Hydrogen in a spherical cavity with a harmonic potential: local-energy bounds

In atomic units, H = −½∇² − 1/r + 0.00125r² acts in the 3D continuum region r < 5, with ψ = 0 at r = 5. Bound E, the second level with ℓ = 2, from both sides. Levels are counted within that sector.

Bounds, including intermediate ones, are rounded outwards (lower ones down, upper ones up). Gaps and shortfalls come from the printed numbers.

The term 0.00125r² is at least 0. Removing the wall at r = 5 lowers every level, to the Coulomb level n = 2 + 2 = 4, so E ≥ −1²/(2·4²) = −0.03125. A share 0.18 of the kinetic energy holds −1/r above its level n = 3, −(1/18)/0.18. The other 0.82 sees the empty cavity, whose second level exceeds 1.654, so E ≥ 0.82·1.654 − (1/18)/0.18 ≥ 1.047. The tangent 1/r ≤ (9/8)/r² + 2/9 turns the empty cavity's Bessel order 5/2 into 2. That function's second positive zero exceeds 8.417, so E ≥ 8.417²/50 − 2/9 ≥ 1.194.

Put r = 5x and write the radial function as r² f(x). On 0 < x < 1,
  Hf = [−16x f″ − 96f′ − (160 − 25x³)f]/(800x).
The boundary condition is f(1) = 0. Any such f with one simple node and a bounded local energy e = Hf/f is the second eigenfunction of H − e, with eigenvalue 0, so E lies between the extremes of e. The node is put at x = 3/5. For e to stay finite, f needs f′(0) = −(5/3)f(0) (the cusp), f″(1) = −6f′(1) and f″(3/5) = −10f′(3/5).

The simplest choice is f = 855 − 1425x − 4314x² + 12494x³ − 10685x⁴ + 3075x⁵ = (1 − x)(3 − 5x)(285 + 285x − 1153x² + 615x³). Then e = (398112 − 307520x − 91275x² + 7125x³ − 28825x⁴ + 15375x⁵)/(228000 + 228000x − 922400x² + 492000x³), which is least at x = 1 and greatest at x = 0, so −0.27375 ≤ E ≤ 1.75.

Degree 7 allows:
  f = (1 − x)(3 − 5x)(30 + 30x − 74x² − 89x³ + 172x⁴ − 65x⁵) = 90 − 150x − 312x² + 475x³ + 858x⁴ − 2016x⁵ + 1380x⁶ − 325x⁷,
  f′ = −150 − 624x + 1425x² + 3432x³ − 10080x⁴ + 8280x⁵ − 2275x⁶,
  f″ = −624 + 2850x + 10296x² − 40320x³ + 41400x⁴ − 13650x⁵,
  800x·Hf = 93888x − 132480x² − 567958x³ + 1471770x⁴ − 1142520x⁵ + 227875x⁶ + 73450x⁷ − 50400x⁸ + 34500x⁹ − 8125x¹⁰,
  e = (31296 + 39296x − 136690x² + 60590x³ + 8550x⁴ − 2225x⁵ + 4300x⁶ − 1625x⁷)/(24000 + 24000x − 59200x² − 71200x³ + 137600x⁴ − 52000x⁵).
Expand both polynomials in x^j(1 − x)^(7 − j):
j | numerator | denominator | ratio
0 | 31296 | 24000 | 1.304
1 | 258368 | 192000 | 1.346
2 | 756302 | 588800 | 1.284
3 | 1061940 | 832800 | 1.275
4 | 765290 | 580800 | 1.318
5 | 266721 | 205600 | 1.297
6 | 39258 | 40000 | 0.981
7 | 3492 | 3200 | 1.091
The denominators are positive, so f has no other zero and e is a weighted mean of the ratios. Rows 6 and 1 prove 0.981 ≤ E ≤ 1.346. Subdivision sharpens that to 1.071 ≤ E ≤ 1.318, with e least near x = 0.97.

The next level in the sector is Δ ≈ 1.33 higher. Polynomials that share a numerical solution's node, near x = 0.6091, are fitted to flatten e about its energy. Checked exactly, they give:
degree | lower | upper | gap/Δ | seconds
7 | 1.232 | 1.268 | 0.027 | 0.01
9 | 1.2503 | 1.2523 | 0.0015 | 0.02
11 | 1.251198 | 1.251271 | 5.5e-5 | 0.03
13 | 1.2512313 | 1.2512330 | 1.3e-6 | 0.05
16 | 1.2512321302 | 1.2512321335 | 2.5e-9 | 0.07

At E ≈ 1.2512 the eigenfunction's series begins 1 − 1.67x − 3.28x² + 5.71x³ + 4.15x⁴ − 8.03x⁵, and f/90 begins 1 − 1.67x − 3.47x² + 5.28x³ + 9.53x⁴ − 22.4x⁵. The printed f of degree 7 has ⟨r⟩ ≈ 2.833, against 2.833 for the eigenfunction (both uncertified). Its bounds are 0.19 Δ apart, while its mean energy is only 2.1e-4 Δ above E (from unrounded values). With the node held at 3/5, the fit of degree 16 gives only 1.17 ≤ E ≤ 1.32, a gap of 0.11 Δ. The comparison bounds fall short of the best upper bound by 0.96 Δ (free atom), 0.15 Δ (shared kinetic energy) and 0.043 Δ (inverse-square tangent).

Local-energy bounds on the same level with ∂ψ/∂r = −σψ at r = 5:
σ | lower | upper
0 | 0.6971 | 0.6972
0.2 | 0.7435 | 0.7436
2 | 1.0178 | 1.0179
∞ (ψ = 0) | 1.2512 | 1.2513